Effective mass along ∇y from the ground state's density, in a rectangular lattice with plane group p2mm

In the infinite continuum, H = −∇² + (∇²√ρ)/√ρ has ground state √ρ, where

ρ = 1 − 0.15 C₁ + 0.4 C₂
C₁ = cos y
C₂ = cos x cos y

The coordinates are the phases of the reciprocal basis vectors, in which ∇² = ∂x² + 2∂y². For small k along ∇y the lowest band is φ|k|². Bound φ = m/m*, which is also a mean-field condensate's superfluid fraction at this density.

Bounds are rounded outwards (lower ones down, upper ones up). Percentages come from the printed numbers.

For periodic u, the state √ρ exp(iκ(y + u)) has energy κ²J, where J = ⟨ρ|∇(y + u)|²⟩ is a mean over the cell. The best u is exact to order κ², so φ = min J/2. Term by term, 0.45 ≤ ρ ≤ 1.55, so φ ≥ 0.45. By Cauchy–Schwarz, any conserved current also gives a lower bound. A uniform one gives φ ≥ 1/⟨1/ρ⟩ ≥ 0.94, and straight streamlines (Leggett) the mean of each line's harmonic mean, φ ≥ 0.94. At fixed y, ρ averages to 1 − 0.15 cos y, so the best u(y) gives the harmonic mean of that, φ ≤ 0.989.

Any u has a residual r = ∇·ρ∇(y + u), and correcting it would lower J by exactly ⟨r (−∇·ρ∇)⁻¹ r⟩. Replacing ρ there by its extremes puts the minimum between J − R/0.45 and J − R/1.55, where R = ⟨r (−∇²)⁻¹ r⟩. These five waves are needed, with −∇²f = tf:

wave | t | mean square
f₁ = sin y | 2 | 1/2
f₂ = cos x sin y | 3 | 1/4
f₃ = sin 2y | 8 | 1/2
f₄ = cos x sin 2y | 9 | 1/4
f₅ = cos 2x sin 2y | 12 | 1/4

∇y·∇C₁ = −2 f₁ and ∇y·∇C₂ = −2 f₂. So u = 0 has r = 0.3 f₁ − 0.8 f₂ and R = 0.3²×(1/2)/2 + 0.8²×(1/4)/3 ≈ 0.07583, giving 0.915 ≤ φ ≤ 0.976, which gains nothing from below. Next vary u in f₁ and f₂.

−∇·(C₁∇f₁) = 2 f₃
−∇·(C₂∇f₁) = 2 f₄
−∇·(C₁∇f₂) = (5/2) f₄
−∇·(C₂∇f₂) = f₃ + (3/2) f₅

With coefficients c₁ and c₂, J = 2 − 0.3 c₁ + 0.4 c₂ + c₁² + 0.75 c₂². Near its minimum, u = 0.15 f₁ − 0.27 f₂ has J ≈ 1.92418 and
r = 0.01 f₂ + 0.153 f₃ − 0.22125 f₄ + 0.162 f₅.
Then R ≈ 0.00338 (43% from f₃, 40% from f₄, 16% from f₅ and the rest from f₂), so 0.9583 ≤ φ ≤ 0.9610. The best u has the symmetry of ∇y·∇ρ, and all such waves up to a cutoff give:

symmetrized waves in u | J/2 ≤ | φ ≥ | φ ≤ | width/(1 − φ) | time
2 with t ≤ 3 | 0.9621 | 0.9583 | 0.9611 | 7.0% | 0.9 ms
5 with t ≤ 9 | 0.96064 | 0.95982 | 0.96040 | 1.5% | 0.8 ms
11 with t ≤ 19 | 0.960240 | 0.960179 | 0.960223 | 0.11% | 0.8 ms
25 with t ≤ 48 | 0.9602082 | 0.9602067 | 0.9602078 | 0.0028% | 6 ms

So 1.0414412 ≤ m*/m ≤ 1.0414425. Second order in ρ − 1 gives 1 − 0.07583/2, which is provably too high, by about 4.7% of 1 − φ. Along ∇x, φ lies in [0.9862, 0.9863], so that direction is lighter.

Changing the modulation gives:

ρ | second order | certified φ
1 − 0.075 C₁ + 0.2 C₂ | 0.9905 | [0.9904, 0.9905]
1 + 0.4 C₂ | 0.9733 | [0.9726, 0.9727]
1 − 0.15 C₁ | 0.9888 | [0.9886, 0.9887]